Raising a lower bound with cutting planes, one fixed square at a time: the out-of-plane π electrons of the anion [CH2-]N=C=O with its N–C3–O angle at 180°

The anion C₂H₂NO⁻ (SMILES [CH2-]N=C=O, with its heavy atoms numbered from the left), with its N–C3–O angle set to 180°. Bond lengths in Å: N–C3 1.18; C3–O 1.21. We keep 4 electrons in 3 localized RHF/6-31G orbitals, and freeze the other 26. Filled in the mean field: 1 = π(N–C3), 2 = p(O). Empty: 3 = π*(N–C3–O).

Let a_p and b_p remove an up and a down electron from orbital p, and E_pq = a_p†a_q + b_p†b_q. Then H = Σ h_pq E_pq + ½ Σ (pq|rs) (E_pq E_rs − δ_qr E_ps) is defined by these rounded integrals, with h_pq = h_qp and (pq|rs) = (qp|rs) = (rs|pq). Any others are set to zero. That can drop small repulsion integrals. With that and the rounding, this H is only a model of the active space. Energies are in millihartree.
h11 = −1409, h22 = −1539, h33 = −1058, h12 = −97, h13 = 57, h23 = −22
(11|11) = 556, (11|22) = 274, (11|33) = 481, (22|22) = 673, (22|33) = 411, (33|33) = 523
(12|12) = 13, (13|13) = 128, (23|23) = 86
(11|12) = −8, (11|13) = 78, (11|23) = −72, (22|12) = 6, (22|13) = −74, (22|23) = 131, (33|12) = 17, (33|13) = −22, (33|23) = −37
(12|13) = −36, (12|23) = −12, (13|23) = −7

E₀ is the lowest energy of this finite-basis H for 4 electrons with total spin 0. ⟨H⟩ is linear in the moments γ_pq = ⟨E_pq⟩ and Γ(pq|rs) = ⟨E_pq E_rs⟩ − δ_qr γ_ps, the spin-free one- and two-electron reduced density matrices (RDMs). As H is real, we can take the state to be real, with γ_pq = γ_qp and Γ(pq|rs) = Γ(rs|pq) = Γ(qp|sr). Minimizing ⟨H⟩ over all values of the moments that meet a chosen set of necessary conditions is a semidefinite program, and gives a lower bound (the variational 2-RDM method, or bootstrap).

Our operators are the excitations E_pq, the triplet excitations M_pq = √6 b_p†a_q, the singlet pairs S_pq = b_q a_p + b_p a_q, the triplet pairs T_pq = √6 a_q a_p, the hole pairs S† and T†, and c_p = √2 a_p and c†. The square roots only clear fractions. Averaging a state over all directions of its spin leaves γ and Γ unchanged, so we always do so, for trial states too. Then γ and Γ determine the averages of our operators' products. Normal ordering gives
⟨S_pq†S_rs⟩ = Γ(pr|qs) + Γ(ps|qr)
⟨T_pq†T_rs⟩ = Γ(pr|qs) − Γ(ps|qr)
For holes, add 2δ_pq w_rs + 2δ_rs w_pq − δ_ps w_rq − δ_rq w_ps to each Γ(pq|rs), where w = δ − γ.

The N-representability conditions that we impose are:
- Sum rules, two for the number of electrons and one for the total spin: R = Σ γ_pp − 4, R_pq = Σ_r Γ(pq|rr) − 3γ_pq and V_pq = Σ_r Γ(pr|rq) are zero.
- Box bounds: 0 ≤ γ_pp ≤ 2, 0 ≤ Γ(pp|qq) ≤ 4, and any other γ is within ±1 and Γ within ±2.
- ⟨A†A⟩ ≥ 0 for each single operator A above.
- The square O†O has ⟨O†O⟩ ≥ 0 for every real combination O of the operators in a chosen basis, so that their moment matrix ⟨A†B⟩ is positive semidefinite. It has a block for each type of operator, and the constant 1 counts as type E. Complete blocks give the P (S, T), Q (S†, T†) and G (E, M) conditions. With only two holes, Q alone would already be exact.

This H is small enough to diagonalize, so we do that first. To make a trial state, we take the main kets of the exact lowest state, and optimize and round their amplitudes. This trial state, which we don't normalize, gives an upper bound. In its kets, pq creates the singlet pair a_p†b_q† + a_q†b_p†, and pp creates a_p†b_p†.
ψ = 100|11 22⟩ − 12|22 33⟩ − 6|11 33⟩ − 2|12 33⟩ − 2|13 22⟩ − |11 23⟩
Its energy is U ≈ −3618.159, and its correlation energy, counted from its first ket, is 21. The orbitals hold 1.97, 1.99 and 0.04 electrons. By the gap we mean U minus the lower bound, and by a gain or loss a rise or fall of the lower bound. We also solve with complete blocks beforehand, and use that bound and E₀ to judge our progress and decide when to stop.

We start with the operators that come nearest to annihilating ψ, those whose ⟨A†A⟩ in ψ is under 0.2 times its average over all states with this number and spin:
Block E: E12, E13, E21, E23, E33
Block M: all but M31 and M32
Block S: S13, S23, S33
Block S†: all but S33†
Block T: T13, T23
Block c: c3
Block c†: c1†, c2†
The bound is then −4057.

Instead of enlarging the basis, we now add cutting planes: single conditions ⟨O†O⟩ ≥ 0, in which O has up to 4 terms with fixed coefficients. The most violated cut on a few operators is the lowest eigenvector of their moment matrix at the minimizer. We also try 1 − θ times that matrix plus θ times the trial state's, which favours an O that nearly annihilates ψ. The eigenvectors are scaled and rounded to integers.

If the square averages to −v at the minimizer and to s in ψ, then moving the minimizer a fraction v/(v + s) of the way to ψ satisfies the cut. So its gain has the ceiling gap × v/(v + s). At each step we search all the operators, in the basis or not, for small sets that give a violated cut, and shortlist up to ten by cheap estimates that use ψ. We make their cuts for θ = 0, 0.5, 0.8 and 0.95, and discard any that the minimizer satisfies. We try the rest by solving again, and keep the best. Those that we show or work through are picked afterwards: the winner, and a random sample that favours cuts from the same set. Choices are made before rounding, and ties or very near ties are broken arbitrarily. Gains, losses and computed bounds follow from the rounded gaps, so a very small gain or loss shows as zero. Moments, matrix entries, weights and other diagnostics are each rounded from unrounded values, so they can disagree in the last digits, or show as zero when small. Numbers are computed in floating point unless they are called proved. Proved bounds are rounded outwards, and the windows between them come from the printed numbers, as do percentages. By the minimizer we mean the optimal moments, taken near their analytic centre if they aren't unique.

Steps 1 to 3, showing only what we keep:
step | gap | θ | O | ⟨O†O⟩ | in ψ | ceiling | gain
1 | 439 | 0.95 | 4 S11† + 3 S22† + S33† | −52 | 0.5 | 435 | 376
2 | 62.8 | 0.95 | 6 S33 + S11 − S12 | −84 | 2.0 | 61 | 47.0
3 | 15.84 | 0.8 | 8 c3 − c1 + c2 | −28 | 6.6 | 12.8 | 3.50

The dual solution is a certificate: it writes ⟨H⟩ as the bound plus nonnegative terms, such as weighted squares. A term's slack is its value in ψ, so the slacks add up to the gap and show where the bound, or ψ, falls short. In a tight certificate, an operator's square can therefore have a large weight only if the operator nearly annihilates ψ. A certificate's split into squares isn't unique, so squares that we quote in different places can come from different splits.

Step 4. The gap is 12.34. We try 32 cuts, and show 8.
Terms with most slack, taking at most one from each block: the square of S11† + 0.75 S22† + 0.25 S33† with weight 114 has 3.2; the square of S33 + 0.17 S11 − 0.17 S12 with weight 21 has 1.1.
The minimizer has Γ(13|23) = 1.5 (0.04 in ψ; coefficient −14 in ⟨H⟩, counting every term with this moment). For A = S33 and B = S12,
⟨A†A⟩ = 2Γ(33|33) = 0
⟨A†B⟩ = 2Γ(13|23) = 3, ⟨B†B⟩ = Γ(11|22) + Γ(12|21) = 2
In ψ, these entries are 0.074; 0.078, 1.96.
θ | O | ⟨O†O⟩ | in ψ | ceiling | gain
0 | 3A − 2B | −28 | 7.6 | 9.7 | 0.78
0.5 | 2A − B | −10 | 1.9 | 10.4 | 0.83
0.8 | 3A − B | −16 | 2.2 | 10.8 | 0.89
0.95 | 6A − B | −34 | 3.7 | 11.1 | 0.94
0 | 2 M23 + M31 − M32 | −30 | 10 | 9.3 | 0.71
0 | 2 M23 − M32 | −18 | 4.6 | 9.8 | 0.75
0.95 | 7 S33 − S12 + S22 | −92 | 5.1 | 11.7 | 0.94
0 | 2 S22† + S33† | −12 | 3.0 | 9.9 | 0.75
We keep the square of 6 S33 − S12. Since S33 takes an electron from the nearly empty π*(N–C3–O), it nearly annihilates ψ, and its square averages to only 0.074 there.

Step 5. The gap is 11.40. We try 21 cuts, and show 8.
The minimizer has Γ(13|22) = 0.25 (−0.07 in ψ; coefficient −148 in ⟨H⟩) and Γ(11|23) = −0.25 (−0.04 in ψ; coefficient −144 in ⟨H⟩). For A = T13, B = T23 and C = T12,
⟨A†A⟩ = Γ(11|33) − Γ(13|31) = 0
⟨A†B⟩ = Γ(12|33) − Γ(13|32) = 0, ⟨B†B⟩ = Γ(22|33) − Γ(23|32) = 0
⟨A†C⟩ = Γ(11|23) − Γ(12|31) = −0.375, ⟨B†C⟩ = Γ(12|23) − Γ(13|22) = −0.375, ⟨C†C⟩ = Γ(11|22) − Γ(12|21) = 6
In ψ, these entries are 0.024; 0.020, 0.09; −0.058, 0.10, 5.89.
θ | O | ⟨O†O⟩ | in ψ | ceiling | gain
0 | 7A + 7B + C | −4.5 | 14 | 2.77 | 0.22
0.5 | 22A − 3B + C | −8.3 | 13 | 4.4 | 0.00
0.8 | 30A − 8B + C | −11 | 19 | 4.2 | 0.00
0.95 | 33A − 10B + C | −11 | 22 | 3.8 | 0.00
0 | 4 E13 − 4 E23 − 1 | −1.0 | 1.9 | 3.9 | 0.25
0.95 | 9 M13 + 7 M33 − M31 | −8.2 | 0.39 | 10.9 | 0.00
0 | 10 S33 + S11 − S12 | −4.0 | 2.3 | 7.2 | 1.34
0 | 13 c3 − c1 + c2 | −2.5 | 11 | 2.11 | 0.20
We keep the square of 10 S33 + S11 − S12. To see why S33 and S11 go together, note that S33|22 33⟩ = S11|11 22⟩. These kets have amplitudes −12 and 100 in ψ, so they cancel in S33 + 0.12 S11. Its square averages to 0.017 in ψ, against 0.074 for S33 alone.

Step 6. The gap is 10.06. We try 22 cuts, and show 7.
Slack in each block or other part of the certificate, leaving out any that rounds to zero: box bounds 0.9, single operators 2.2, E 0.5, M 0.5, S 0.3, cuts 4.9, S† 0.3, T 0.2, c 0.1, c† 0.2.
The minimizer has Γ(13|22) = 0.25 (−0.07 in ψ; coefficient −148 in ⟨H⟩) and Γ(11|23) = −0.25 (−0.04 in ψ; coefficient −144 in ⟨H⟩). For A = T13, B = T23 and C = T12,
⟨A†A⟩ = Γ(11|33) − Γ(13|31) = 0
⟨A†B⟩ = Γ(12|33) − Γ(13|32) = 0, ⟨B†B⟩ = Γ(22|33) − Γ(23|32) = 0
⟨A†C⟩ = Γ(11|23) − Γ(12|31) = −0.375, ⟨B†C⟩ = Γ(12|23) − Γ(13|22) = −0.375, ⟨C†C⟩ = Γ(11|22) − Γ(12|21) = 6
In ψ, these entries are 0.024; 0.020, 0.09; −0.058, 0.10, 5.89.
θ | O | ⟨O†O⟩ | in ψ | ceiling | gain
0 | 7A + 7B + C | −4.5 | 14 | 2.45 | 0.21
0.5 | 22A − 3B + C | −8.3 | 13 | 3.9 | 0.00
0.8 | 30A − 8B + C | −11 | 19 | 3.7 | 0.00
0.95 | 33A − 10B + C | −11 | 22 | 3.4 | 0.00
0.8 | 12 M23 − M32 | −12 | 0.8 | 9.4 | 0.08
0.5 | 8 S22† − 4 S23† + 3 S13† + S33† | −7.3 | 1.1 | 8.7 | 0.06
0 | 13 c3 − c1 + c2 | −2.5 | 11 | 1.86 | 0.19
We keep the square of 7 T13 + 7 T23 + T12. Since T23 takes an electron from the nearly empty π*(N–C3–O), it nearly annihilates ψ, and its square averages to only 0.089 there.

Step 7. The gap is 9.85. We try 17 cuts, and show 8.
The minimizer has Γ(22|33) = 0 (0.06 in ψ) and Γ(13|22) = 0.14 (−0.07 in ψ; coefficient −148 in ⟨H⟩). For A = T13, B = T23 and C = T12,
⟨A†A⟩ = Γ(11|33) − Γ(13|31) = 0
⟨A†B⟩ = Γ(12|33) − Γ(13|32) = 0, ⟨B†B⟩ = Γ(22|33) − Γ(23|32) = 0
⟨A†C⟩ = Γ(11|23) − Γ(12|31) = −0.214, ⟨B†C⟩ = Γ(12|23) − Γ(13|22) = −0.214, ⟨C†C⟩ = Γ(11|22) − Γ(12|21) = 6
In ψ, these entries are 0.0241; 0.020, 0.089; −0.06, 0.10, 5.89.
θ | O | ⟨O†O⟩ | in ψ | ceiling | gain
0 | 12A + 12B + C | −4.3 | 29 | 1.27 | 0.12
0.5 | 32A − 8B + C | −4.3 | 21 | 1.67 | 0.00
0.8 | 34A − 10B + C | −4.3 | 23 | 1.55 | 0.00
0.95 | 35A − 10B + C | −4.7 | 24 | 1.61 | 0.00
0.95 | 15 M23 − M32 | −16 | 0.6 | 9.5 | 0.09
0.8 | 12 S22† + S33† | −7.7 | 0.31 | 9.5 | 0.08
0 | 23 c3 − c1 + c2 | −2.6 | 25 | 0.93 | 0.11
0.95 | 35 c2† + 10 c1† − c3† | −1.6 | 8.1 | 1.62 | 0.00
We keep the square of 12 T13 + 12 T23 + T12.

Step 8. The gap is 9.73. We try 20 cuts, and show 7.
The minimizer has Γ(33|33) = 0 (0.04 in ψ) and Γ(23|23) = −0.24 (−0.12 in ψ; coefficient 86 in ⟨H⟩). For A = S33, B = S12 and C = S22,
⟨A†A⟩ = 2Γ(33|33) = 0
⟨A†B⟩ = 2Γ(13|23) = 0.167, ⟨B†B⟩ = Γ(11|22) + Γ(12|21) = 2
⟨A†C⟩ = 2Γ(23|23) = −0.49, ⟨B†C⟩ = 2Γ(12|22) = 0, ⟨C†C⟩ = 2Γ(22|22) = 4
In ψ, these entries are 0.074; 0.08, 1.96; −0.235, 0.01, 3.98.
θ | O | ⟨O†O⟩ | in ψ | ceiling | gain
0 | 8A − B + C | −4.5 | 5.6 | 4.3 | 0.04
0.5 | 10A − B + C | −7.1 | 7.0 | 4.9 | 0.05
0.8 | 12A − B + C | −10 | 9.0 | 5.1 | 0.06
0.95 | 13A − B + C | −11 | 10 | 5.1 | 0.06
0 | 7 E23 + E32 | −1.4 | 0.72 | 6.4 | 0.05
0.95 | 15 M23 − M32 | −16 | 0.6 | 9.4 | 0.09
0.95 | 11 S33 + S22 | −6.8 | 7.7 | 4.6 | 0.08
We keep the square of 15 M23 − M32. Note that M23|11 33⟩ = −M32|11 22⟩. These kets have amplitudes −6 and 100 in ψ, so they cancel in M23 − 0.06 M32. Its square averages to 0.0024 in ψ, against 0.024 for M23 alone.

Step 9. The gap is 9.64. We try 13 cuts, and show 6.
The minimizer has γ11 = 2 (1.970 in ψ). For A = S11† and B = S33†,
⟨A†A⟩ = 4 − 4γ11 + 2Γ(11|11) = 0
⟨A†B⟩ = 2Γ(13|13) = −0.40, ⟨B†B⟩ = 4 − 4γ33 + 2Γ(33|33) = 4
In ψ, these entries are 0.0565; −0.4707, 3.922.
θ | O | ⟨O†O⟩ | in ψ | ceiling | gain
0 | 9A + B | −3.2 | 0.03 | 9.6 | 6.43
0.5 | 8A + B | −2.4 | 0.01 | 9.6 | 6.40
0.95 | 17A + 2B | −11 | <0.1 | 9.6 | 6.53
0.5 | 8 M13 − M31 | −3.6 | 0.16 | 9.2 | 4.73
0 | 9 S33 + S11 | −3.2 | 1.4 | 6.7 | 3.01
0 | 20 T13 + 20 T23 + T12 | −4.0 | 69 | 0.53 | 0.07
We keep the square of 17 S11† + 2 S33†. Note that S11†|22 33⟩ = S33†|11 22⟩. These kets have amplitudes −12 and 100 in ψ, so they cancel in S11† + 0.12 S33†. Its square averages to 0 in ψ, against 0.056 for S11† alone.

Step 10. The gap is 3.11. We try 23 cuts, and show 8.
The minimizer has Γ(23|23) = −0.17 (−0.12 in ψ; coefficient 86 in ⟨H⟩) and Γ(22|22) = 1.981 (1.991 in ψ). For A = S22† and B = S33†,
⟨A†A⟩ = 4 − 4γ22 + 2Γ(22|22) = 0.0210
⟨A†B⟩ = 2Γ(23|23) = −0.3455, ⟨B†B⟩ = 4 − 4γ33 + 2Γ(33|33) = 3.90
In ψ, these entries are 0.0141; −0.235, 3.92.
θ | O | ⟨O†O⟩ | in ψ | ceiling | gain
0 | 10A + B | −0.91 | 0.63 | 1.84 | 0.18
0.5 | 13A + B | −1.5 | 0.19 | 2.76 | 0.60
0.8 | 15A + B | −1.7 | 0.04 | 3.0 | 1.06
0.95 | 16A + B | −1.8 | 0.01 | 3.1 | 0.69
0.8 | 14 M13 + 14 M33 − 2 M31 + M32 | −59 | 4.1 | 2.91 | 0.00
0 | 8 M33 − M31 + M32 | −7.9 | 13 | 1.18 | 0.33
0 | 3 S13† − 3 S23† + 2 S11† + S33† | −2.8 | 2.4 | 1.67 | 0.44
0 | 4 S13† − 4 S23† + S33† | −2.7 | 4.2 | 1.22 | 0.34
We keep the square of 15 S22† + S33†. Note that S22†|11 33⟩ = S33†|11 22⟩. These kets have amplitudes −6 and 100 in ψ, so they cancel in S22† + 0.06 S33†. Its square averages to 0 in ψ, against 0.014 for S22† alone.

Step 11. The gap is 2.052. We try 19 cuts, and show 6.
The minimizer has γ13 = 0.19 (−0.03 in ψ; coefficient 114 in ⟨H⟩). For A = S13†, B = S23†, C = S11† and D = S33†,
⟨A†A⟩ = 2 − γ11 − γ33 + Γ(11|33) + Γ(13|31) = 0.001
⟨A†B⟩ = −γ12 + Γ(12|33) + Γ(13|32) = 0.001, ⟨B†B⟩ = 2 − γ22 − γ33 + Γ(22|33) + Γ(23|32) = 0.002
⟨A†C⟩ = −2γ13 + 2Γ(11|13) = −0.008, ⟨B†C⟩ = 2Γ(12|13) = −0.009, ⟨C†C⟩ = 4 − 4γ11 + 2Γ(11|11) = 0.056
⟨A†D⟩ = −2γ13 + 2Γ(13|33) = −0.365, ⟨B†D⟩ = −2γ23 + 2Γ(23|33) = 0.377, ⟨C†D⟩ = 2Γ(13|13) = −0.468, ⟨D†D⟩ = 4 − 4γ33 + 2Γ(33|33) = 3.90
In ψ, these entries are 0.0016; 0.0008, 0.0004; −0.0094, −0.0047, 0.0565; 0.078, 0.04, −0.47, 3.92.
θ | O | ⟨O†O⟩ | in ψ | ceiling | gain
0 | 4A − 4B + 3C + D | −4.3 | 1.8 | 1.45 | 0.535
0.5 | 4C + 4A − 4B + D | −4.8 | 1.2 | 1.64 | 0.601
0.8 | 7C + 5A − 5B + D | −7.2 | 0.17 | 2.00 | 0.716
0.95 | 8C + 6A − 5B + D | −8.2 | 0.05 | 2.04 | 0.401
0 | 9 M33 − M31 + M32 | −8.0 | 13 | 0.78 | 0.257
0.5 | 10 S23† − 7 S13† − S33† | −8.7 | 4.2 | 1.38 | 0.000
We keep the square of 7 S11† + 5 S13† − 5 S23† + S33†.

Step 12. The gap is 1.336. We try 24 cuts, and show 9.
Slack by part: M 0.04, cuts 1.27, S† 0.03.
Terms with most slack: the square of S33 + 0.1 S11 − 0.1 S12 with weight 32 has 0.74; the square of S11† + 0.75 S22† + 0.25 S33† with weight 13 has 0.37.
The minimizer has Γ(13|23) = 0.16 (0.04 in ψ; coefficient −14 in ⟨H⟩) and Γ(23|23) = −0.21 (−0.12 in ψ; coefficient 86 in ⟨H⟩). For A = S12†, B = S11†, C = S22† and D = S33†,
⟨A†A⟩ = 2 − γ11 − γ22 + Γ(11|22) + Γ(12|21) = 0.0013
⟨A†B⟩ = −2γ12 + 2Γ(11|12) = −0.0087, ⟨B†B⟩ = 4 − 4γ11 + 2Γ(11|11) = 0.057
⟨A†C⟩ = −2γ12 + 2Γ(12|22) = −0.0072, ⟨B†C⟩ = 2Γ(12|12) = 0.0467, ⟨C†C⟩ = 4 − 4γ22 + 2Γ(22|22) = 0.0383
⟨A†D⟩ = 2Γ(13|23) = 0.3124, ⟨B†D⟩ = 2Γ(13|13) = −0.4713, ⟨C†D⟩ = 2Γ(23|23) = −0.4173, ⟨D†D⟩ = 4 − 4γ33 + 2Γ(33|33) = 3.897
In ψ, these entries are 0.0016; −0.0094, 0.0565; −0.0047, 0.028, 0.014; 0.078, −0.47, −0.235, 3.92.
θ | O | ⟨O†O⟩ | in ψ | ceiling | gain
0 | 5A − 3B − 3C − D | −2.4 | 0.51 | 1.10 | 0.483
0.5 | 6A − 4B − 3C − D | −3.0 | 0.19 | 1.26 | 0.862
0.8 | 7A − 5B − 3C − D | −3.5 | 0.03 | 1.32 | 0.970
0.95 | 14A − 11B − 6C − 2D | −14 | <0.1 | 1.34 | 0.977
0.5 | 6 E13 − 6 E23 + E31 − E32 | −2.8 | 0.60 | 1.10 | 0.177
0.95 | 22 M13 − 22 M23 − 3 M31 + 2 M32 | −81 | 0.4 | 1.33 | 0.730
0.8 | 32 M13 − 4 M31 + M32 | −22 | 0.9 | 1.28 | 0.565
0.8 | 7 S12† − 6 S11† − S33† | −3.3 | 0.08 | 1.30 | 0.708
0.95 | 39 S12† − S33† | −18 | 0.2 | 1.32 | 0.637
We keep the square of 14 S12† − 11 S11† − 6 S22† − 2 S33†.

Step 13. The gap is 0.359. We try 21 cuts, and show 6.
Slack by part: M 0.077, cuts 0.193, S† 0.089.
The minimizer has Γ(13|13) = −0.30 (−0.24 in ψ; coefficient 128 in ⟨H⟩) and Γ(11|11) = 1.952 (1.969 in ψ). For A = S11†, B = S22† and C = S33†,
⟨A†A⟩ = 4 − 4γ11 + 2Γ(11|11) = 0.088
⟨A†B⟩ = 2Γ(12|12) = 0.0186, ⟨B†B⟩ = 4 − 4γ22 + 2Γ(22|22) = 0.004
⟨A†C⟩ = 2Γ(13|13) = −0.605, ⟨B†C⟩ = 2Γ(23|23) = −0.159, ⟨C†C⟩ = 4 − 4γ33 + 2Γ(33|33) = 3.90
In ψ, these entries are 0.0565; 0.02824, 0.0141; −0.4707, −0.2353, 3.922.
θ | O | ⟨O†O⟩ | in ψ | ceiling | gain
0 | 5A + 4B + C | −0.41 | 0.10 | 0.289 | 0.134
0.5 | 5A + 5B + C | −0.51 | 0.039 | 0.33 | 0.189
0.8 | 11A + 11B + 2C | −2.4 | <0.01 | 0.36 | 0.232
0.8 | 17 M13 + 6 M23 − 2 M31 | −1.6 | 0.04 | 0.35 | 0.173
0.5 | 7 M13 − M31 | −0.24 | 0.27 | 0.169 | 0.062
0.8 | 38 S33 + 5 S11 + 2 S22 | −2.3 | 6.8 | 0.091 | 0.020
We keep the square of 11 S11† + 11 S22† + 2 S33†.

Step 14. The gap is 0.127. We try 13 cuts, and show 5.
Slack by part: M 0.002, cuts 0.122, S† 0.003.
The minimizer has Γ(23|23) = −0.143 (−0.118 in ψ; coefficient 86 in ⟨H⟩). For A = S22† and B = S33†,
⟨A†A⟩ = 4 − 4γ22 + 2Γ(22|22) = 0.02080
⟨A†B⟩ = 2Γ(23|23) = −0.28544, ⟨B†B⟩ = 4 − 4γ33 + 2Γ(33|33) = 3.884
In ψ, these entries are 0.01412; −0.2353, 3.922.
θ | O | ⟨O†O⟩ | in ψ | ceiling | gain
0 | 27A + 2B | −0.13 | 0.57 | 0.024 | 0.014
0.5 | 15 M13 − 2 M31 | −0.32 | 0.77 | 0.037 | 0.019
0 | 40 S33 + 6 S11 + 3 S22 − 2 S12 | −4.9 | 9.3 | 0.044 | 0.027
0 | 6 S11† + 5 S23† + S33† | −0.81 | 0.43 | 0.083 | 0.000
0.95 | 33 S11† + 4 S33† | −1.0 | 0.01 | 0.126 | 0.087
We keep the square of 33 S11† + 4 S33†.

With 14 cuts, the bound is −3618.199 and the gap is 0.040. We stop here, because the gap meets our target of 0.078. We did try 15 more cuts, which would have gained up to 0.000, but we leave them out. These are the cuts' weights in the final certificate, and what each is now worth:
step | gain when added | weight now | loss if removed now
1 | 376 | 0 | 0.000
2 | 47.0 | 0 | 0.000
3 | 3.50 | 0 | 0.000
4 | 0.94 | 0 | 0.000
5 | 1.34 | 0 | 0.000
6 | 0.21 | 0 | 0.000
7 | 0.12 | 0 | 0.000
8 | 0.09 | 0 | 0.000
9 | 6.53 | 0 | 0.000
10 | 1.06 | 0.30 | 0.045
11 | 0.716 | 0.10 | 0.804
12 | 0.977 | 0.12 | 1.142
13 | 0.232 | 0.71 | 0.195
14 | 0.087 | 0.10 | 0.087
Putting the cuts' terms into the basis instead (7 more operators), so that the solver can choose the coefficients, leaves a gap of 0.021.

For comparison, we can always take the most violated cut that we find, with θ = 0. To offset the factors √6, we divide the violations in blocks M, T and T† by 3 before comparing them. That gives these cuts and gaps: 2 S33 + S11 − S12 + S22 → 318; 2 S33 + S11 + S12 → 144.3; 2 S33 + S22 → 121.8; 2 E13 − 2 E22 − 2 E23 + E31 → 119.8; 2 E23 + E11 + E32 → 119.3; 4 S33 + S11 + S22 → 96.6; 3 S33 + S11 − S12 − S22 → 51.9; 2 S11† − 2 S23† + S33† → 51.4; 2 E13 − E22 + E31 → 50.4; 3 S33 + S11 → 46.3. After as many cuts, the search above had 2.052.

Completing every block, which gives all of P, Q and G, would leave a gap of 0.021. Adding the T1 and T2 conditions as well, ⟨O†O + OO†⟩ ≥ 0 for every cubic O, would leave 0.021.

For a proof in whole numbers, we take the conditions that we chose, and leave out operators or split blocks wherever that loses little. We then search for whole numbers near their sum-of-squares certificate for 400⟨H⟩, by lattice reduction and simulated annealing, having found nothing good enough for 20⟨H⟩, 40⟨H⟩ or 100⟨H⟩. Each Gram matrix Z below is given by its lower triangle. It is positive semidefinite, since in Gaussian elimination every pivot is positive, and so Σ Z_AB ⟨A†B⟩ ≥ 0.

S12†: 176960
S13†: −14400 124202
S23†: −12600 14600 123966
S22†: 17000 −2400 33400 78293
S11†: 17700 18800 −5800 −35033 23517
Pivots: 176960, 123030, 121571, 66734, 67

Single squares, with |O|² = O†O: 133|15 S22† + S33†|² + 40|7 S11† + 5 S13† − 5 S23† + S33†|² + 50|14 S12† − 11 S11† − 6 S22† − 2 S33†|² + 273|11 S11† + 11 S22† + 2 S33†|² + 41|33 S11† + 4 S33†|²
Sum rules: 111038 R − 24720 R11 − 13600 R12 − 34000 R13 − 52440 R22 − 28800 R23 + 91862 R33 − 82498 V11 − 32800 V12 + 15600 V13 − 99062 V22 + 8496 V33
Subtract the averages of all these from 400⟨H⟩. For example, these coefficients of 400⟨H⟩ split as follows:
Γ(11|13): 62400 = 75200 (S†) + 5600 (single squares) − 18400 (sum rules)
Γ(11|23): −57600 = −28800 (S†) − 28800 (sum rules)
Γ(12|21): 5200 = 176960 (S†) + 9800 (single squares) − 181560 (sum rules)
Γ(13|13): 51200 = 51192 (single squares) + 8 (remainder)
Γ(13|22): −59200 = −25200 (S†) − 34000 (sum rules)
Γ(22|23): 104800 = 133600 (S†) − 28800 (sum rules)
Γ(23|23): 34400 = 34404 (single squares) − 4 (remainder)
The remainder is −1447228 − 28γ22 + 56Γ(11|33) + 8Γ(13|13) + 12Γ(22|33) − 4Γ(23|23), which by the box bounds is at least −1447308.
So E₀ ≥ −1447308/400. The computed bound was −3618.199, so this shorter proof gives up 0.071.

With the trial state, we have proved −3618.270 ≤ E₀ ≤ −3618.158, a window of 0.112, or 0.53% of ψ's correlation energy. Our earlier diagonalization gave E₀ ≈ −3618.180, so the lower bound is off by 0.090 and the upper by 0.022.